Interstitial ordering on the pyrochlore lattice, with a hard core, V₅, V₆ and V₇

The infinite pyrochlore lattice has sites (0,0,0), (1,1,0), (1,0,1), (0,1,1), repeated with periods (2,2,0), (2,0,2) and (0,2,2), with metric R² = x² + y² + z². Each site has an occupation n = 0 or 1, and H = Σ V nᵢnⱼ, counting each pair once, with couplings labelled by symmetry class. No two particles may form a pair of class 1, 2, 3, 3′ or 4. The particles model guest atoms in the octahedral sites of a spinel framework, ignoring any lower symmetry of the host.

class | R² | example | pairs per site
1 | 2 | (0,0,0) to (1,1,0) | 3
2 | 6 | (0,0,0) to (2,−1,1) | 6
3 | 8 | (0,0,0) to (−2,2,0), no site at its midpoint | 3
3′ | 8 | (0,0,0) to (2,2,0), a site at its midpoint | 3
4 | 10 | (0,0,0) to (−3,1,0) | 6
5 | 14 | (0,0,0) to (3,2,1) | 12
6 | 16 | (0,0,0) to (4,0,0) | 3
7 | 18 | (0,0,0) to (4,1,1) | 6

Bound the least energy per site E₀ at each filling θ from 0 to close packing, for (V₅, V₆, V₇) = (−6, 2, 1), (−6, 4, 5), (2, −1, −1) and (12, −8, 3).

With spatial averages θ = ⟨n⟩ and P = ⟨nᵢnⱼ⟩, the energy per site is E = 12V₅P₅ + 3V₆P₆ + 6V₇P₇. An inequality that holds in every state of a small cluster can be averaged over all the cluster's symmetry images. That makes it a linear constraint on these moments in any configuration, periodic or not. Below, a, b, c, … are the values on a cluster's sites, in order, and brackets give the classes of their pairs. Coexisting domains of two structures attain the chord between their points (θ, E). Kanamori's method proves a chord to be E₀ by writing E minus the chord as a sum of nonnegative terms.

For (−6, 2, 1), E = −72P₅ + 6P₆ + 6P₇. A search of periodic cells suggests these structures, with moments (θ, P₅, P₆, P₇):
I: the empty lattice; (0, 0, 0, 0); E = 0
II: particles only at (0,0,0), (3,2,1), with periods (2,4,−2), (−2,4,2), (2,0,6) (32-site cell); (1/16, 1/96, 0, 0); E = −3/4
III: particles only at (0,0,0), (3,3,0), (0,5,1), (1,2,3), with periods (6,0,−2), (2,0,6), (4,6,2) (60-site cell); (1/15, 1/90, 0, 1/180); E = −23/30
IV: particles only where 3x + 2z ≡ 0 mod 13 (52-site cell); (1/13, 1/78, 1/39, 0); E = −10/13
V: particles only where 3x − z ≡ 0 mod 12 (24-site cell); (1/12, 1/72, 1/18, 0); E = −2/3

On the 7-site cluster a (1,1,0), b (2,2,0), c (1,0,1), d (3,2,1), e (2,0,2), f (3,1,2), g (0,3,3) [ab, ac, ad, ae, af, bc, bd, be, bf, cd, ce, cf, de, df, ef excluded; ag, bg, cg, dg, eg, fg in class 5], the integer N = a+b+c+d+e+f−g has ⟨N⟩ = 5θ and ⟨N²⟩ = 7θ − 12P₅, so N(N−1) ≥ 0 gives L₁ = θ − 6P₅ ≥ 0.
Chord I–II is exact, as E + 12θ = 12L₁ + 6P₆ + 6P₇ ≥ 0.
On the 24-site cluster a (2,0,−2), b (3,1,−2), c (0,−1,−1), d (3,0,−1), e (2,1,−1), f (2,−2,0), g (3,−1,0), k (0,0,0), l (4,0,0), m (1,1,0), o (2,2,0), p (3,3,0), r (3,−2,1), s (2,−1,1), t (1,0,1), u (0,1,1), v (4,1,1), w (3,2,1), β (2,3,1), γ (2,0,2), ζ (3,1,2), η (0,2,2), κ (3,0,3), ξ (2,1,3), add these lines, whose means follow the arrows:
  −(b + p + r + κ) − 4(a + f + β + ξ) − 8(d + e + g + k + l + m + o + s + t + u + v + w + γ + ζ) → −132θ
  8(du + gu + kw + kζ) + 4(au + av + aw + dβ + fu + fv + fζ + gξ + kβ + kξ + lβ + lξ) + ar + bf + bk + bs + bt + er + kr + mr + mκ + oκ + pt + pu + pγ + pξ + uκ + βκ − (bc + cr + pη + ηκ) → 92P₅
  8(kl + uv) + 4(aγ + eξ + fo + sβ) + 2(bζ + dκ + gp + rw) → 40P₆
  8(kv + lu) + 4(aζ + cl + dξ + fw + gβ + vη) + 2(bγ + eκ + or + ps) → 48P₇
  bu + kp + kκ + ru − 4cη → 0, in a further class 7′, with R² = 18
Over 238 allowed states the least sum is −8, so L₂ = 2 − 33θ + 23P₅ + 10P₆ + 12P₇ ≥ 0.
Chord II–III is not proved: E − (−4θ − 96/175) = (2284/175)L₁ + (48/175)L₂ + (114/35)P₆ + (474/175)P₇ ≥ 0 falls 17/350 short.
Chord III–IV is not proved: E − (−(1/4)θ − 141/175) = (9481/700)L₁ + (141/350)L₂ + (69/35)P₆ + (204/175)P₇ ≥ 0 falls 39/700 short, at moments (12/175, 2/175, 0, 0) for which no structure was found.
On a (2,0,−2), b (3,0,−1), c (2,1,−1), d (2,−2,0), e (3,−1,0), f (0,0,0), g (4,0,0), k (1,1,0), l (2,2,0), m (2,−1,1), o (1,0,1), p (4,1,1), r (3,2,1), s (2,0,2), t (3,1,2) [93 pairs excluded; ap, ar, dp, dt, fr, ft in 5; as, dl, fg in 6; at, dr, fp in 7], N = a+b+c+d+e+f+g+k+l+m+o+p+r+s+t has ⟨N⟩ = 15θ and ⟨N²⟩ = 15θ + 12P₅ + 6P₆ + 6P₇, so (N−1)(N−2) ≥ 0 gives L₃ = 1 − 15θ + 6P₅ + 3P₆ + 3P₇ ≥ 0.
Chord IV–V is exact, as E − (16θ − 2) = 14L₁ + 2L₃ ≥ 0.
On a (3,0,−1), b (3,−1,0), c (0,0,0), d (4,0,0), e (0,1,1), f (4,1,1), g (3,2,1), k (3,1,2) [ab, ac, ad, af, ag, ak, bc, bd, bf, bg, bk, ce, df, dg, dk, eg, ek, fg, fk, gk excluded; ae, be, cg, ck in 5; cd, ef in 6; cf, de in 7], N = a+b−c+d−e+f+g+k has ⟨N⟩ = 4θ and ⟨N²⟩ = 8θ − 8P₅ − 4P₆ − 4P₇, so N(N−1) ≥ 0 gives L₄ = θ − 2P₅ − P₆ − P₇ ≥ 0.
Also 1/12 − θ = (1/12)L₃ + (1/4)L₄, so V is close-packed.

A linear program at fixed θ also bounds E₀, starting from the range that the one-site moment leaves each term alone (Fréchet's inequalities). The table gives its bound at the θ of II, III, IV and V as larger clusters are admitted, and the worst gap there, relative to |E| = 10/13 of IV.

θ | 1/16 | 1/15 | 1/13 | 1/12 | gap
each term alone (Fréchet) | −9/2 | −24/5 | −72/13 | −6 | 693%
plus L on ≤ 7 sites | −3/4 | −4/5 | −12/13 | −1 | 43%
plus L on ≤ 8 sites | −3/4 | −4/5 | −12/13 | −1 | 43%
plus L on ≤ 15 sites | −3/4 | −4/5 | −10/13 | −2/3 | 4.3%
plus L on ≤ 24 sites | −3/4 | −4/5 | −10/13 | −2/3 | 4.3%

For (−6, 4, 5), E = −72P₅ + 12P₆ + 30P₇. The candidates are:
I: θ = 0, E = 0
II: θ = 1/16, E = −3/4
IV: θ = 1/13, E = −8/13
V: θ = 1/12, E = −1/3

Chord I–II is exact, as E + 12θ = 12L₁ + 12P₆ + 30P₇ ≥ 0.
Chord II–IV is not proved: E − ((28/3)θ − 256/175) = (7772/525)L₁ + (128/175)L₂ + (164/35)P₆ + (3714/175)P₇ ≥ 0 falls 68/525 short, at moments (12/175, 2/175, 0, 0) for which no structure was found.
Chord IV–V is exact, as E − (44θ − 4) = 16L₁ + 4L₃ + 18P₇ ≥ 0.
At θ = 1/16 the linear program's bound, with Fréchet's inequalities always kept, drops from −3/4 to −9/4 without L₁. No other single L matters there.

For (2, −1, −1), E = 24P₅ − 3P₆ − 6P₇. The candidates are:
I: θ = 0, E = 0
VI: particles only where 4x + z ≡ 0 mod 15 (60-site cell); (1/15, 0, 1/45, 1/45); E = −1/5
V: θ = 1/12, E = 1/6

On a (0,−1,−1), b (0,0,0), c (4,0,0), d (0,1,1) [ab, ad, bd excluded; bc in 6; ac, cd in 7], N = a+b−c+d has ⟨N⟩ = 2θ and ⟨N²⟩ = 4θ − 2P₆ − 4P₇, so N(N−1) ≥ 0 gives L₅ = θ − P₆ − 2P₇ ≥ 0.
Chord I–VI is exact, as E + 3θ = 3L₅ + 24P₅ ≥ 0.
On a (1,2,−1), b (0,0,0), c (4,0,0), d (1,1,0), e (2,2,0), f (3,3,0), g (1,0,1), k (0,1,1), l (4,1,1), m (3,2,1), o (2,3,1), p (1,−1,2), r (2,0,2), s (3,1,2), t (0,2,2), u (1,3,2), v (3,0,3), w (2,1,3), β (1,2,3), add:
  −(d + e + f + g + k + m + o + r + s + t + u + v + w + β) → −14θ
  bo + bu + bw + bβ + dv + ev + fg + fk + fr + ft + fw + fβ + kv + ov + tv + uv → 16P₅
  −bc → −P₆
  −bl → −P₇
  fv − ap → 0, in class 7′
Over 89 allowed states the least sum is −1, so L₆ = 1 − 14θ + 16P₅ − P₆ − P₇ ≥ 0.
On a (3,0,−1), b (2,1,−1), c (1,2,−1), d (3,−1,0), e (0,0,0), f (4,0,0), g (1,1,0), k (2,2,0), l (3,3,0), m (2,−1,1), o (1,0,1), p (0,1,1), r (4,1,1), s (3,2,1), t (2,3,1), u (1,−1,2), v (2,0,2), w (3,1,2), β (0,2,2), γ (4,2,2), ζ (3,0,3), η (2,1,3), add:
  2p + t + η − 2(a + b + c + d + f + g + k + m + o + s + u + v + w) → −22θ
  2(au + aγ + bu + bγ + cd + cf + cm + cv + cw + dγ + fu + ku + mγ + su) − (et + eη + lη + tζ) − 2(lp + pζ) → 20P₅
  −(bη + mt) − 2βγ − 4pr → −8P₆
  −(aη + cη + dt + tu) − 2(er + fp + rβ) − 4pγ → −14P₇
  2cu − (el + eζ) → 0, in class 7′
Over 124 allowed states the least sum is −2, so L₇ = 1 − 11θ + 10P₅ − 4P₆ − 7P₇ ≥ 0.
On a (1,−1,−2), b (2,0,−2), c (−1,1,−2), d (0,2,−2), e (0,−1,−1), f (−1,0,−1), g (3,0,−1), k (2,1,−1), l (1,2,−1), m (0,3,−1), o (3,−1,0), p (0,0,0), r (1,1,0), s (2,2,0), t (−1,3,0), u (2,−1,1), v (1,0,1), w (0,1,1), β (−1,2,1), γ (3,2,1), ζ (2,3,1), η (2,0,2), κ (3,1,2), ξ (0,2,2), π (1,3,2), add:
  2(a + c + o + t + κ + π) − (b + d + e + f + g + m + u + β + γ + ζ + η + ξ) − 2(k + l + p + r + s + v + w) → −14θ
  3(bm + bγ + dg + dζ + eβ + eη + fu + fξ + gζ + mγ + uξ + βη) + bw + dv + es + fs + gw + kβ + kξ + lu + lη + mv + pγ + pζ − 2(as + aw + cs + cv + kt + kπ + lo + lκ + ow + pκ + pπ + tv) → 24P₅
  2(bη + dξ + em + fg + uζ + βγ) → 12P₆
  −3(am + aη + bκ + cg + cξ + dπ + et + fo + oζ + tγ + uπ + βκ) → −36P₇
  4(bβ + du + eγ + fζ + gξ + mη) − 2(aβ + aγ + bt + cu + cζ + do + eκ + fπ + gπ + mκ + oξ + tη) → 0, in a further class 8, with R² = 22
Over 185 allowed states the least sum is −2, so L₈ = 1 − 7θ + 12P₅ + 6P₆ − 18P₇ ≥ 0.
Chord VI–V is not proved: E − (22θ − 775/451) = (499/451)L₆ + (251/451)L₇ + (25/451)L₈ + (30/451)P₅ ≥ 0 falls 70/1353 short, at moments (31/451, 0, 3/451, 14/451) for which no structure was found.
At θ = 1/15 the linear program's bound drops from −1/5 to −64/285 without L₅. No other single L matters there.

For (12, −8, 3), E = 144P₅ − 24P₆ + 18P₇. The candidates are:
I: θ = 0, E = 0
VII: particles only at (0,1,1), with periods (4,0,0), (0,4,0), (0,0,4) (16-site cell); (1/16, 0, 1/16, 0); E = −3/2
V: θ = 1/12, E = 2/3

Chord I–VII is exact, as E + 24θ = 24L₅ + 144P₅ + 66P₇ ≥ 0.
On a (2,1,−1), b (1,2,−1), c (0,0,0), d (1,1,0), e (2,2,0), f (3,3,0), g (2,−1,1), k (1,0,1), l (0,1,1), m (−1,2,1), o (3,2,1), p (2,3,1), r (1,−1,2), s (2,0,2), t (−1,1,2), u (3,1,2), v (0,2,2), w (1,3,2), β (3,0,3), γ (2,1,3), ζ (1,2,3), η (0,3,3), add:
  a + b + g + m + r + t − 2(c + d + e + f + k + l + o + p + s + u + v + w + β + γ + ζ + η) → −26θ
  2(co + cp + cu + cw + cγ + cζ + dβ + dη + eβ + eη + fk + fl + fs + fv + fγ + fζ + kη + lβ + oη + pβ + sη + uη + vβ + wβ) − (av + aw + bs + bu + er + et + gv + gζ + ms + mγ + or + pt) → 36P₅
  −(aγ + bζ + gp + mo + rw + tu) → −6P₆
  aβ + bη + fg + fm + rη + tβ − (aζ + bγ + gw + mu + ot + pr) → 0, in class 7
  2(cf + cβ + cη + fβ + fη + βη) − 4(at + br + gm) → 0, in class 7′
Over 150 allowed states the least sum is −2, so L₉ = 1 − 13θ + 18P₅ − 3P₆ ≥ 0.
Chord VII–V is exact, as E − (104θ − 8) = 8L₉ + 18P₇ ≥ 0.
So at chemical potential μ the ground state has θ = 1/16 for −24 < μ < 104.

The searches whose results were kept took 2 s, with candidate clusters and inequalities already listed.